The ground-state spin of spins 1 on a 9-site fragment of the face-centred cubic lattice

All 9 sites have spin s = 1. H = Σ J Sᵢ·Sⱼ over 10 bonds:
J = 4 on 2–4, 2–6, 6–8
J = 2 on 3–7
J = 1 on 1–2, 1–6, 3–4, 3–5, 7–8, 7–9
Without diagonalizing, which total spin from 0 to 9 has the least energy E(S)? M is the total Sᶻ.

Bounds are rounded outwards (lower ones down, upper ones up). Differences and the percentage come from the printed bounds.

Lieb–Mattis fails on the loop 1–2–6–1, with its 3 antiferromagnetic bonds. A best collinear state turns 4, 5, 6, 7 down and frustrates 1–2, for an energy −20 + 2×1 = −18 and |M| = 1.

S(A) sums the spins on the sites A, and a ⊗ b → c gives the sizes of two spins and of their sum. In a coupled state Sᵢ acts as gᵢS(A) (projection theorem), with g = 1 at first. Joining A to B adds the energy K times the product S(A)·S(B), where K = Σ J gᵢgⱼ over the bonds between them:
  Align S(2,8) to 2: g = 1/2.
  Align S(3,9) to 2: g = 1/2.
  Align S(4,6) to 2: g = 1/2.
  Align S(5,7) to 2: g = 1/2.
  S(2,8) with S(4,6), 2 ⊗ 2 → 0: product (0 − 6 − 6)/2 = −6, K = 3×4×(1/2)×(1/2) = 3, energy −18.
  S(3,9) with S(5,7), 2 ⊗ 2 → 0: product (0 − 6 − 6)/2 = −6, K = 2×1×(1/2)×(1/2) + 2×(1/2)×(1/2) = 1, energy −6.
So min E ≤ −18 − 6 = −24, with S = 1 carried by S₁. A matrix-product state certifies E(1) ≤ −25.681. Any sector with a lower bound above that is out.

Split H − 4.5M into solvable pieces, whose minima add up to a lower bound. M′ is a piece's own M:
  2.5 S₂·S₄ − 2.5M′ is least at 1 ⊗ 1 → 0: 2.5×(−2) − 2.5×0 = −5; likewise S₆·S₈
  2 S₃·S₇ − 2.5M′ is least at 1 ⊗ 1 → 1: 2×(−1) − 2.5×1 = −4.5
  1.5 S₂·S(4,6) is least at 1 ⊗ 2 → 1: 1.5×(−3) = −4.5; likewise S₆·S(2,8)
  S₃·S(4,5) − 2M′ is least at 1 ⊗ 2 → 1: −3 − 2×1 = −5; likewise S₇·S(8,9)
  0.5 S(1,2,6)² − 2M′ is least at spin 1: 0.5×2 − 2×1 = −1
Bonds in several pieces get their full J: 2.5 + 1.5 = 4 on 2–4; 2×1.5 + 1 = 4 on 2–6 (and bonds equivalent by symmetry). The pieces' fields total 2 on 1, 5, 9; 2.5 + 2 = 4.5 on 2, 3, 4, 6, 7, 8. The field missing on single spins costs at most 3×2.5×1 = 7.5. Subtract the squares' s(s+1) terms, 3. The sum is −2×5 − 4.5 − 2×4.5 − 2×5 − 1 − 7.5 − 3 = −45, so at M = S, E(S) ≥ −45 + 4.5S. That reaches −25.681 at S ≈ 4.29, and excludes S ≥ 5.

A moment bound minimizes ⟨H⟩ requiring only ⟨O†O⟩ ≥ 0 for spin polynomials O of a given degree (at degree 3, scalars and vectors on connected sites), and that S² acts as S(S+1) in the moments used. Optimality adds two facts about a sector's lowest state: ⟨[H, Sᵢ·Sⱼ×Sₖ]⟩ = 0, and ⟨[O, [H, O]]⟩ ≥ 0 for O = Σ c Sᵢ·Sⱼ. Certified bounds on E(S) (costs are for S = 1), with a dash where one wasn't run:
S | multiplets | degree 1 (20 moments, <0.1 s) ≥ | degree 2 (366, 0.2 s) ≥ | + optimality (366, 0.3 s) ≥ | + degree 3 (968, 0.9 s) ≥ | trial ≤
0 | 232 | −35.837 | −25.638 | −25.563 | −25.404 | −25.351
1 | 603 | −36.231 | −25.932 | −25.866 | −25.714 | −25.681
2 | 750 | −35.978 | −25.657 | −25.586 | −25.405 | −25.335
3 | 672 | −35.213 | −24.760 | – | – | –
4 | 468 | −33.726 | −22.450 | – | – | –
The spins not listed are already excluded.

Degree 1 removes none; degree 2 removes S = 0, 2, 3 and 4. E(1) is enclosed to 0.033 (0.13% of 25.681). So the ground state has S = 1, as the collinear state suggests. The lowest level of another spin lies between −25.405 + 25.681 = 0.276 and −25.351 + 25.714 = 0.363 higher. In H − hM, no higher spin crosses before h = 0.276.

Uncertified mean ⟨Sᶻᵢ⟩ at M = S = 1 in the last relaxation (trial state in brackets): 0.98 (0.99) on {1}, −0.07 (−0.06) on {2,6}, −0.01 (−0.01) on {3,7}, 0.07 (0.07) on {4,8}, 0.02 (0.01) on {5,9}. Over all sites they add up to M, apart from rounding.